The monomer–dimer gas on a three-dimensional net with coordination 3, 4 and 5

The infinite net has sites A to E in each cell (r₁,r₂,r₃). The bonds are A–B, A–B(−1,0,0), A–C, A–C(−1,0,0), A–E(0,1,−1), B–C(0,−1,0), B–C(−1,−1,0), B–D, C–D, D–E, D–E(1,0,0) and their translates, where a bare letter means cell 0. Dimers cover bonds, no two sharing a site, with activity z = 2. Bound the pressure p = lim (ln Z)/N per site.

Bounds are rounded outwards (lower ones down, upper ones up). Gaps and percentages come from the printed numbers.

By Heilmann–Lieb the matching polynomial's roots are real, with squares x ≤ 4(5 − 1) = 16. So p is the mean of g(x) = ½ ln(1 + 2x), whose derivatives alternate in sign. By Godsil, ⟨xᵏ⟩ counts closed walks of length 2k on the tree of self-avoiding paths.

From A, the paths of 1, 2, … steps number 5, 18, 66, 216, 738, and the closed walks of 2, 4, … steps 5, 5² + 4×4 + 2 = 43, 5³ + 2×5×18 + 4×4² + 2² + 66 = 439, then 4869 and 56679.
From B, the paths of 1, 2, … steps number 5, 19, 66, 222, 752, and the closed walks of 2, 4, … steps 5, 5² + 4×4 + 3 = 44, 5³ + 2×5×19 + 4×4² + 3² + 66 = 454, then 5060 and 59048.
From C, the paths of 1, 2, … steps number 5, 19, 66, 222, 752, and the closed walks of 2, 4, … steps 5, 5² + 4×4 + 3 = 44, 5³ + 2×5×19 + 4×4² + 3² + 66 = 454, then 5060 and 59048.
From D, the paths of 1, 2, … steps number 4, 12, 46, 164, 578, and the closed walks of 2, 4, … steps 4, 4² + 2×4 + 2×2 = 28, 4³ + 2×4×12 + 2×4² + 2×2² + 46 = 246, then 2462 and 26738.
From E, the paths of 1, 2, … steps number 3, 10, 36, 138, 472, and the closed walks of 2, 4, … steps 3, 3² + 4 + 2×3 = 19, 3³ + 2×3×10 + 4² + 2×3² + 36 = 157, then 1511 and 16009.
With five rings of 4 bonds per cell, the mean first departs from that on the tree of all non-reversing paths at k = 4: 19002/5 − 8×5/5 = 18962/5.

For k = 0, 1, …, the moments mₖ = ⟨xᵏ⟩ begin 1, 22/5, 178/5, 350, 18962/5, 217522/5, 2588926/5, 31608438/5. The means of (16 − x)xᵏ begin 58/5, 174/5, 1098/5, 9038/5, 17174, 891426/5.

A Gauss, Radau or Lobatto rule replaces the spectrum by a few weighted nodes with the same moments up to order K, fixing none, one or both ends of x's range as nodes. The others are the roots of a polynomial that is orthogonal under the weight which vanishes at those ends. The rule integrates a Hermite interpolant of g, whose remainder has one sign, so rules with a node at 0 give lower bounds and the others upper bounds.
K = 1: Lobatto gives (29/40) g(0) + (11/40) g(16), so p ≥ 0.480.
   Gauss gives g(22/5), so p ≤ 1.142.
K = 2: Radau gives (203/445) g(0) + (242/445) g(89/11), so p ≥ 0.773.
   Radau gives (58/65) g(3) + (7/65) g(16) ≈ 0.8682 + 0.1883, so p ≤ 1.057.
K = 3: Lobatto gives (116/305) g(0) + 0.5691 g(183/29) + (71/1405) g(16) ≈ 0 + 0.743 + 0.088, so p ≥ 0.831.
   Gauss, from the roots of 203x² − 2417x + 3408, gives 0.67982 g(1.6344) + 0.3202 g(10.27) ≈ 0.4933 + 0.4915, so p ≤ 0.985.
K = 4: Radau, from the roots of 213x² − 3302x + 9773, gives 0.2893 g(0) + 0.5025 g(3.983) + 0.2082 g(11.52) ≈ 0 + 0.551 + 0.331, so p ≥ 0.882.
   Radau, from the roots of 1044x² − 10411x + 11469, gives 0.60333 g(1.2611) + 0.371461 g(8.71112) + 0.02521 g(16) ≈ 0.37982 + 0.54114 + 0.04407, so p ≤ 0.966.
K = 5: Lobatto, from the roots of 45876x² − 627207x + 1574977, gives 0.2586 g(0) + 0.4756 g(3.315) + 0.25328 g(10.357) + 0.01252 g(16) ≈ 0 + 0.4832 + 0.3898 + 0.0219, so p ≥ 0.894.
   Gauss, from the roots of 56540x³ − 1072453x² + 4927267x − 3289648, gives 0.4816 g(0.8016) + 0.3695 g(5.934) + 0.1489 g(12.23) ≈ 0.2304 + 0.4720 + 0.2410, so p ≤ 0.944.
K = 6: Radau, from the roots of 822412x³ − 18499220x² + 116622169x − 180894883, gives 0.21275 g(0) + 0.40315 g(2.3117) + 0.270966 g(7.50658) + 0.113132 g(12.6756) ≈ 0 + 0.34811 + 0.37575 + 0.18506, so p ≥ 0.908.
   Radau, from the roots of 8146624x³ − 140312996x² + 568220155x − 317859053, gives 0.4395 g(0.6641) + 0.3698 g(5.149) + 0.18447 g(11.410) + 0.006185 g(16) ≈ 0.1857 + 0.4483 + 0.2924 + 0.0108, so p ≤ 0.938.

Gaps are relative to the last row's midpoint, p ≈ 0.922, and some odd K are skipped.
K | p ≥ | p ≤ | gap/p
6 | 0.908 | 0.938 | 3.3%
7 | 0.912 | 0.931 | 2.1%
8 | 0.917 | 0.929 | 1.3%
10 | 0.9204 | 0.9246 | 0.46%
12 | 0.9216 | 0.9233 | 0.18%
14 | 0.92209 | 0.92277 | 0.074%
These rules and 14 exact moments took 8 s. The Mayer series begins 22/5 − 178/5 + 1400/3 − 37924/5 ≈ −7149, with growing terms. At K = 8, knowing only x ≤ 32 gives p ≤ 0.930, and having no ceiling p ≤ 0.931, which multiply the gap by 1.1 and 1.2.

The covered share of the sites is ρ = ⟨zx/(1 + zx)⟩. Its derivatives in x alternate too, and the rules without the top node are Padé approximants. These are the first few.
ρ ≤ 22z/(5 + 22z) ≤ 0.8980
ρ ≥ 242z/(55 + 445z) ≥ 0.5121
ρ ≤ (4466z + 17040z²)/(1015 + 12085z + 17040z²) ≤ 0.8259
ρ ≥ (4686z + 34730z²)/(1065 + 16510z + 48865z²) ≥ 0.6460
ρ ≤ (1243880z + 13529846z² + 16448240z³)/(282700 + 5362265z + 24636335z² + 16448240z³) ≤ 0.7805
K = 14 gives 0.7308 ≤ ρ ≤ 0.7347. The Bethe approximation, which ignores rings, gives p ≈ 0.92132, and that lies 0.084% of p below the lower bound.